The Neumann gap of a polyomino of 20 squares

· · · · · · A ·
· · · · · · B ·
· · · · · C D E
· · F · G H · ·
I J K L M N · ·
O · P Q R · · ·
· · S · T · · ·

With ∂ψ/∂n = 0 on the boundary of these 20 unit squares, the continuum −∇² has λ₁ = 0. Bound λ₂. Refine the bounds with high-order elements.

Bounds are rounded outwards (lower ones down, upper ones up). Widths come from the printed bounds.

Let m be the mean of ψ on a square. Over adjacent pairs, Σ(m − m′)² ≤ ∫|∇ψ|², and the variance within the squares is at most ∫|∇ψ|²/π². Adding the variances between and within them gives 1/λ₂ ≤ 1/a + 1/π², where a is the gap of the squares' graph Laplacian.

Dropping HN, KP and LQ leaves a tree. Join every pair of squares by its path. By Cauchy–Schwarz, 20/a is at most the largest total length of the paths through one link.

link | smaller side | sizes | each side's summed distances to it | total length
GM | ABCDEGH | 7, 13 | 19, 31 | 7×13 + 13×19 + 7×31 = 555
GH | ABCDEH | 6, 14 | 13, 44 | 6×14 + 14×13 + 6×44 = 530
LM | FIJKLO | 6, 14 | 12, 39 | 6×14 + 14×12 + 6×39 = 486
CH | ABCDE | 5, 15 | 8, 58 | 5×15 + 15×8 + 5×58 = 485
KL | FIJKO | 5, 15 | 7, 53 | 5×15 + 15×7 + 5×53 = 445
CD | ABDE | 4, 16 | 4, 73 | 4×16 + 16×4 + 4×73 = 420
MR | PQRST | 5, 15 | 7, 45 | 5×15 + 15×7 + 5×45 = 405
JK | IJO | 3, 17 | 3, 69 | 3×17 + 17×3 + 3×69 = 309
QR | PQS | 3, 17 | 3, 61 | 3×17 + 17×3 + 3×61 = 285
BD | AB | 2, 18 | 1, 90 | 2×18 + 18×1 + 2×90 = 234
IJ | IO | 2, 18 | 1, 86 | 2×18 + 18×1 + 2×86 = 226
PQ | PS | 2, 18 | 1, 78 | 2×18 + 18×1 + 2×78 = 210
AB | A | 1, 19 | 0, 108 | 19 + 108 = 127
IO | O | 1, 19 | 0, 104 | 19 + 104 = 123
PS | S | 1, 19 | 0, 96 | 19 + 96 = 115
DE | E | 1, 19 | 0, 92 | 19 + 92 = 111
FK | F | 1, 19 | 0, 74 | 19 + 74 = 93
RT | T | 1, 19 | 0, 66 | 19 + 66 = 85
MN | N | 1, 19 | 0, 56 | 19 + 56 = 75

So a ≥ 4/111 and λ₂ ≥ 0.0359. The full Laplacian has the diagonal (1, 2, 2, 3, 1, 1, 2, 3, 2, 2, 4, 3, 4, 2, 1, 3, 3, 3, 1, 1). With 0.0707 taken off it, the pivots are 0.929, 0.853, 1.93, 1.24, 0.122, 0.929, 1.93, 0.243, 1.93, 1.41, 2.14, 2.46, 1.90, −7.35, 0.145, 2.08, 1.64, 2.04, 0.110, 0.0072. Only N's is negative, so a > 0.0707 and λ₂ ≥ 0.0701. From above, try a bilinear ψ with these corner values:

  ·   ·   ·   ·   ·   ·  24  24   ·
  ·   ·   ·   ·   ·   ·  23  23   ·
  ·   ·   ·   ·   ·  14  18  20  21
  ·   · −11 −12   4   9  13  20  21
−18 −16 −13  −9   0   4   5   ·   ·
−18 −17 −12  −8  −4   0   3   ·   ·
−19 −19 −10  −9  −5  −4   ·   ·   ·
  ·   · −10 −10  −5  −5   ·   ·   ·

Summed from A to T, ∫|∇ψ|² = (6 + 106 + 246 + 184 + 6 + 40 + 244 + 300 + 16 + 100 + 102 + 292 + 192 + 82 + 16 + 48 + 102 + 84 + 4 + 4)/6 = 1087/3, ∫ψ² = (19884 + 15928 + 6684 + 11428 + 15132 + 4570 + 772 + 2310 + 10720 + 7618 + 4020 + 1132 + 96 + 364 + 11998 + 3444 + 1572 + 420 + 3424 + 814)/36 = 61165/18 and ∫ψ = 1/4. Without its mean, ψ gives λ₂ ≤ 0.107. On triangles of diameter h, Crouzeix–Raviart elements with Liu's correction, and conforming linear ones, give these lower and upper bounds:

h | edges | lower | upper | width/upper | time
1 | 138 | 0.080 | 0.108 | 26% | 10 ms
1/2 | 516 | 0.0872 | 0.0979 | 11% | 20 ms
1/4 | 1992 | 0.0900 | 0.0943 | 4.6% | 50 ms
1/8 | 7824 | 0.0912 | 0.0930 | 1.9% | 0.3 s (also bounding λ₃ to λ₆)

The finest mesh also proves λ₃ ≥ ρ = 0.252. For a normalized trial state u of energy Λ < ρ and a field σ with div σ = −Λu and σ·n = 0 on the walls, let η² = ∫|σ − ∇u|². Lehmann–Goerisch gives 1/λ₂ ≤ 1/Λ + ρη²/(Λ²(ρ − Λ)).

degree | triangles | η² | lower | upper Λ | width/upper | time
2 | 80 | 0.00332 | 0.0893 | 0.09441 | 5.4% | 20 ms
3 | 368, graded | 4.2×10⁻⁵ | 0.092055 | 0.092122 | 0.073% | 60 ms
4 | 656, graded | 1.2×10⁻⁶ | 0.0920898 | 0.09209174 | 0.0021% | 0.1 s